Bottom of the lowest band, from local energies, in a rectangular lattice with plane group p2mm

A particle in the infinite continuum has H = −∇² + V, where

V = −C₁ + C₂ − C₃
C₁ = cos x
C₂ = cos x cos y
C₃ = cos 2y

The coordinates are the phases bᵢ·r of the cell's reciprocal basis, so ∇² = ∂x² + 0.5∂y², with energies in units of ħ²b₁²/2m. Reciprocal vectors G = (h, j) have integer entries, and |G|² = h² + 0.5j². Bound the least energy E₀, which is measured from V's mean.

Bounds are rounded outwards (lower ones down, upper ones up). Percentages come from the printed numbers.

Term by term, V ≥ v = −(1×1 + 1×1 + 1×1) = −3. To improve on E₀ ≥ −3, write H = (∇ + ∇S)†·(∇ + ∇S) + ε, with S real and periodic. Here ε = V + ∇²S − |∇S|² is the local energy of exp(−S). The first term is nonnegative and annihilates exp(−S), so min ε ≤ E₀ ≤ max ε (Barta).

Build S from C₁, C₂ and C₃. Each symmetrized wave C below has −∇²C = tC, so its coefficient in ∇Cᵢ·∇Cⱼ is that in CᵢCⱼ times (tᵢ + tⱼ − t)/2.

wave | t | size at most
C₁ | 1 | 1
C₂ | 1.5 | 1
C₃ | 2 | 1
C₄ = cos y | 0.5 | 1
C₅ = cos x cos 2y | 3 | 1
C₆ = cos 2x | 4 | 1
C₇ = cos 2x cos y | 4.5 | 1
C₈ = cos x cos 3y | 5.5 | 1
C₉ = cos 2x cos 2y | 6 | 1
C₁₀ = cos 4y | 8 | 1

C₁² = 1/2 + (1/2) C₆, so |∇C₁|² = 1/2 − (1/2) C₆
C₁C₂ = (1/2) C₄ + (1/2) C₇, so ∇C₁·∇C₂ = (1/2) C₄ − (1/2) C₇
C₁C₃ = C₅, so ∇C₁·∇C₃ = 0
C₂² = 1/4 + (1/4) C₃ + (1/4) C₆ + (1/4) C₉, so |∇C₂|² = 3/8 + (1/8) C₃ − (1/8) C₆ − (3/8) C₉
C₂C₃ = (1/2) C₂ + (1/2) C₈, so ∇C₂·∇C₃ = (1/2) C₂ − (1/2) C₈
C₃² = 1/2 + (1/2) C₁₀, so |∇C₃|² = 1 − C₁₀

For S = s₁C₁ + s₂C₂ + s₃C₃, ε has mean −0.5 s₁² − 0.375 s₂² − s₃², and its terms include C₁ times −1 − s₁, C₂ times 1 − 1.5 s₂ − s₂s₃ and C₃ times −1 − 2 s₃ − 0.125 s₂².

The coefficients −1, 2/3 and −0.5 would make ∇²S cancel V. Tuned for a term-by-term estimate, S = −0.5 C₁ − 0.5 C₃ gives
ε = −0.375 − 0.5 C₁ + C₂ + 0.125 C₆ + 0.25 C₁₀.
The waves add up to at most 1.875 in size, so E₀ ≥ −2.25.

Tuned for the true minimum, S = −0.28 C₁ + 0.62 C₂ − 0.32 C₃ gives
ε = −0.28575 − 0.72 C₁ + 0.2684 C₂ − 0.40805 C₃ + 0.1736 C₄ + 0.08725 C₆ − 0.1736 C₇ − 0.1984 C₈ + 0.14415 C₉ + 0.1024 C₁₀.
Subdivision proves −1.37 ≤ ε ≤ 1.1 everywhere.

Since min ε is concave in S, it can be maximized numerically, and then proved by subdivision. The listed waves join S in order of their terms' sizes in the last ε above. The shortfall is measured from the upper end of −1.10842 ≤ E₀ ≤ −1.10841, which Ritz's method and a Schur complement give in 499 fully symmetric functions (the ground state is positive, so it has that symmetry).

waves in S | rounded coefficients of C₁, C₂, C₃ | E₀ ≥ | relative shortfall | time
C₁, C₂ and C₃ | −0.27, 0.62, −0.32 | −1.37 | 24% | 44 ms
+ C₄, C₈ | −0.48, 0.40, −0.19 | −1.24 | 12% | 43 ms
+ C₇, C₉, C₁₀ | −0.56, 0.55, −0.23 | −1.177 | 6.2% | 51 ms
+ C₅, C₆ | −0.73, 0.42, −0.22 | −1.166 | 5.2% | 90 ms
+ 10 more from the previous row's ε | −0.89, 0.48, −0.21 | −1.1145 | 0.55% | 0.3 s
+ 20 more from the previous row's ε | −0.96, 0.46, −0.19 | −1.1098 | 0.13% | 1.4 s

The dual of the first row minimizes the energy over densities subject only to the uncertainty relation ⟨−∇²⟩ ≥ (1/4) ⟨C₁⟩²/⟨1/2 − (1/2) C₆⟩ and those for other mixtures of C₁, C₂ and C₃. These means are uncertified:

mean of | relaxed density | ground state
C₁ | 0.74 | 0.73
C₂ | −0.64 | −0.63
C₃ | 0.57 | 0.55
−∇² | 0.58 | 0.80

Second-order perturbation theory gives −1²×(1/2)/1 − 1²×(1/4)/1.5 − 1²×(1/2)/2 ≈ −0.9167, which is provably too high, by about 17% of |E₀|.